A ±J spin glass on the Shastry–Sutherland lattice, repeating every 16 sites

The infinite Shastry–Sutherland lattice has sites (1,−2), (−2,−1), (2,1), (−1,2), repeated with periods (6,0) and (0,6), with metric R² = x² + y². Spins σ = ±1 have H = −Σ J σσ′, with bonds on the pairs at R² = 8 and those at 10. The couplings have periods (12,0) and (0,12). A cell's sites are a (1,−2), b (7,−2), c (−2,−1), d (4,−1), e (2,1), f (8,1), g (−1,2), h (5,2), i (1,4), j (7,4), k (−2,5), l (4,5), m (2,7), n (8,7), o (−1,8), p (5,8). Two letters name a bond, which may cross into the next cell. Unless listed, J = 1.

Sample 1: J = −1 on bf, bp, eg, ei, fh, il.
Sample 2: J = −1 on am, bc, bd, bp, de, dh, dp, eh, fh, gi, hl, ik, im, mp, no.
Sample 3: J = −1 on ad, bn, dh, jn, ko, lm.
Sample 4: J = −1 on ad, bd, eh, fj, hl, il, jn, kn, lm, mo, mp, no, np.

Bound each sample's ground-state energy per cell, E₀, over all configurations of the infinite lattice.

Per cell, E = −S + 2W, where S is the sum of the strengths |J|, and W is that sum over the broken (positive) terms. A loop with a negative product of J is frustrated: it must break a bond. If such loops are weighted so that those through each term add to at most its strength, their total weight is at most W. Those tried here repeat no letter, and loops must close in the infinite lattice.

Sample 1 has S = 40. Its shortest candidates have 3 terms (bcf, bdp, bnp, fhj, ilm), and the best weights give W ≥ 4. Breaking bc, bp, fh, il in every cell would pay for these, but gives acge no break. Allowing up to 4, 5, 6 terms (9, 23, 65 candidates) gives 5, 35/6, 6.
The certificate puts weight 1 on bcf, bdp, fhj, acge, ehlmi, ikompl. So E₀ ≥ −40 + 2·6 = −28.
Setting σ = +1 on the whole cell breaks bf, bp, eg, ei, fh, il, so W = 6 and E₀ = −28. The shortest loops proved 67% of W. A ground state can break terms with spare strength only at zero density, and here these are ad, am, ao, bn, co, de, dh, fg, gi, gk, jk, jl, jn, kn, no, np.

Sample 2 has S = 40. Its shortest candidates have 3 terms (ade, amo, bcf, bdp, bnp, deh, egi, fhj, hjl, ilm, kno, lmp), and the best weights give W ≥ 8. Breaking am, bc, bp, de, eg, hj, kn, lm in every cell would pay for these, but gives bdhf no break. Allowing up to 4, 5 terms (18, 34 candidates) gives 8, 9.
The certificate puts weight 1/2 on amo, ade, bnp, bcf, bdp, deh, fhj, hjl, ilm, lmp, adpm, bdhf, egki, jkon, acgie, bcokn, egilh, iknom. So E₀ ≥ −40 + 2·9 = −22.
Setting σ = −1 only on b, h, i, o, and reversing all spins with each step of (0,12), breaks bf, bp, de, ei, hj, il, ko, mo, mp, so W = 9 and E₀ = −22. The shortest loops proved 89% of W. Strength is spare on ac, ao, cf, cg, co, fg, fj, gk, jk, jl, jn, lp, np.

Sample 3 has S = 40. Its shortest candidates have 3 terms (ade, bnp, deh, ilm, jkn, kno, lmp), and the best weights give W ≥ 4. Breaking bn, de, kn, lm in every cell would pay for these, but gives adpm no break. Allowing up to 4 terms (13 candidates) gives 6.
The certificate puts weight 1 on ade, bnp, jkn, lmp, bdhf, ikom. So E₀ ≥ −40 + 2·6 = −28.
Setting σ = +1 on the whole cell breaks ad, bn, dh, jn, ko, lm, so W = 6 and E₀ = −28. The shortest loops proved 67% of W. Strength is spare on ac, am, ao, bc, cf, cg, co, dp, eg, eh, ei, fg, fj, gi, gk, hj, hl, il, jl, no.

Sample 4 has S = 40. Its shortest candidates have 3 terms (ade, amo, bdp, bnp, deh, fhj, hjl), and the best weights give W ≥ 4. Breaking am, bp, de, hj in every cell would pay for these, but gives bcon no break. Allowing up to 4 terms (13 candidates) gives 6.
The certificate puts weight 1 on amo, ade, bdp, hjl, bcon, fgkj. So E₀ ≥ −40 + 2·6 = −28.
Setting σ = +1 only on b, d, f, h, j, l, p, and reversing all spins with each step of (12,0), breaks bd, bn, de, fj, hl, mo, so W = 6 and E₀ = −28. The shortest loops proved 67% of W. Strength is spare on ac, bf, cf, cg, dh, eg, eh, ei, fh, gi, ik, il, im, jn, kn, ko, lm, lp, mp, np.

All this took 0.2 s, with the cell's loops already listed.